Zero-range trimers of two identical ⁴¹K bosons and one ²³Na atom

Two identical ⁴¹K bosons and one ²³Na atom are at rest in the continuum, with orbital angular momentum L = 0. Units are such that ħ²/2m = 23/41 and 1. The ⁴¹K–²³Na pairs alone have zero-range s-wave forces, which act only while the third particle's wave number q is below Λ = 1. The scattering length is a = −30, −100, −1000, ∞, 1000, 200 or 20. Enclose the trimers' energies E = −B.

Bounds and ranges are rounded outwards (lower ends down, upper ends up), with λ rounded up. Percentage excesses and successive ratios come from the printed bounds.

Counting levels. Below the dimer threshold, the number of levels under −B equals the number of eigenvalues above 1 of the Skorniakov–Ter-Martirosian kernel K(q, q′) on 0 < q < Λ (Birman–Schwinger). With k = ħ²/2m, a pair ij and its spectator l have kinetic energy κp² + νq², where κ = kᵢ + kⱼ and ν = kₗ + kᵢkⱼ/κ, and d(q) is the pair's inverse scattering amplitude. Passing a particle k from a pair κ to a pair κ′ contributes w/(π sin φ) times the Legendre function Q₀(z) = artanh(1/z), where sin φ = k/√(κκ′) and w counts the exchanges:
⁴¹K–²³Na has κ = 64/41 and ν ≈ 0.9204, so d(q) = √(0.5896q² + (41/64)B) − 1/a;
w = 1 and sin φ ≈ 0.6406 give K ≈ 0.4969 Q₀[((64/41)q² + (64/41)q′² + B)/(2qq′)]/√(d(q) d(q′)).
These decimals are rounded, and everything is calculated from the unrounded κ, ν and sin φ.

Scale invariance. At B = 1/a = 0 and without the cut-off, K multiplies q^(is − 1/2) by 2w sinh(φs)/[s sin 2φ cosh(πs/2)]. At s = 0 and φ ≈ 0.69531 this becomes 2wφ/sin 2φ, which is at most λ = 1.414. It falls to 1 at s₀ ∈ [0.58502, 0.58503], so when every a is infinite there is an Efimov tower, with energy ratios tending to exp(2π/s₀) ≈ 4.62×10⁴. Since Q₀ is positive and falls as B grows, Schur's test rules out levels below −B if d(q) ≥ λq√(ν/κ) for all q < Λ. Take a = ∞. The worst q is Λ, so B ≤ κ(λΛ√(ν/κ) + 1/a)² − νΛ² ≤ 0.920.

Sharper tests. A trace of K² or K⁴ below 1 also excludes levels. For two-sided bounds, K is interpolated at n Gauss points on each of about 9 panels (more at shallower depths). Analyticity bounds the error in the Hilbert–Schmidt norm by a δ ∝ 3⁻ⁿ, and no eigenvalue moves by more. For the lowest level:
test | B ≥ | B ≤ | its excess over the best lower bound | time
Schur's test | – | 0.920 | 1.8×10⁵% | <0.01 s
tr K² < 1 | – | 0.00182 | 252% | 0.05 s
tr K⁴ < 1 | – | 0.000624 | 21% | 0.06 s
n = 7, δ ≈ 0.22 | – | 0.0158 | 2953% | 0.1 s
n = 10, δ ≈ 0.0081 | 0.00043 | 0.00062 | 20% | 0.07 s
n = 14, δ ≈ 0.00010 | 0.0005163 | 0.0005187 | 0.23% | 0.1 s
n = 19, δ ≈ 4.1×10⁻⁷ | 0.000517501 | 0.000517516 | 0.0029% | 0.1 s
At that level K's largest eigenvalues in size are about 1.000, 0.466, 0.199, 0.087 and 0.039; all but the 1 are slack in the traces. As the depth below threshold shrinks, the three highest eigenvalues rise (uncertified; the trace runs over all, unrounded):
depth | first | second | third | tr K²
0.05 | 0.5672 | 0.1152 | 0.0246 | 0.3357
0.005 | 0.8325 | 0.2882 | 0.0957 | 0.7865
0.0005 | 1.002 | 0.4689 | 0.2010 | 1.274
5×10⁻⁵ | 1.111 | 0.6286 | 0.3197 | 1.767
5×10⁻⁶ | 1.183 | 0.7609 | 0.4380 | 2.260
5×10⁻⁸ | 1.269 | 0.9536 | 0.6481 | 3.248
5×10⁻¹⁰ | 1.315 | 1.078 | 0.8124 | 4.235

The spectrum, with n = 19 (14 for the last column) and up to five levels. Depths are measured from the threshold.
a | threshold B | depths of the levels | any other is shallower than
−30 | 0 | none found | 9×10⁻¹²
−100 | 0 | none found | 9×10⁻¹²
−1000 | 0 | [0.0004207, 0.0004208] | 9×10⁻¹²
∞ | 0 | [0.00051750, 0.00051752]; [1.1206×10⁻⁸, 1.1208×10⁻⁸] | 9×10⁻¹²
1000 | 1.561×10⁻⁶ | [0.0006188, 0.0006190]; [7.637×10⁻⁷, 7.638×10⁻⁷] | 2×10⁻¹⁰
200 | 3.902×10⁻⁵ | [0.001050, 0.001051]; [1.844×10⁻⁶, 1.846×10⁻⁶] | 4×10⁻⁹
20 | 0.003902 | [0.007254, 0.007255] | 4×10⁻⁷
At a = ∞ successive ratios lie in [46172, 46183], against the limit of about 4.62×10⁴. At a = −1000 the trimer is Borromean, as no pair binds.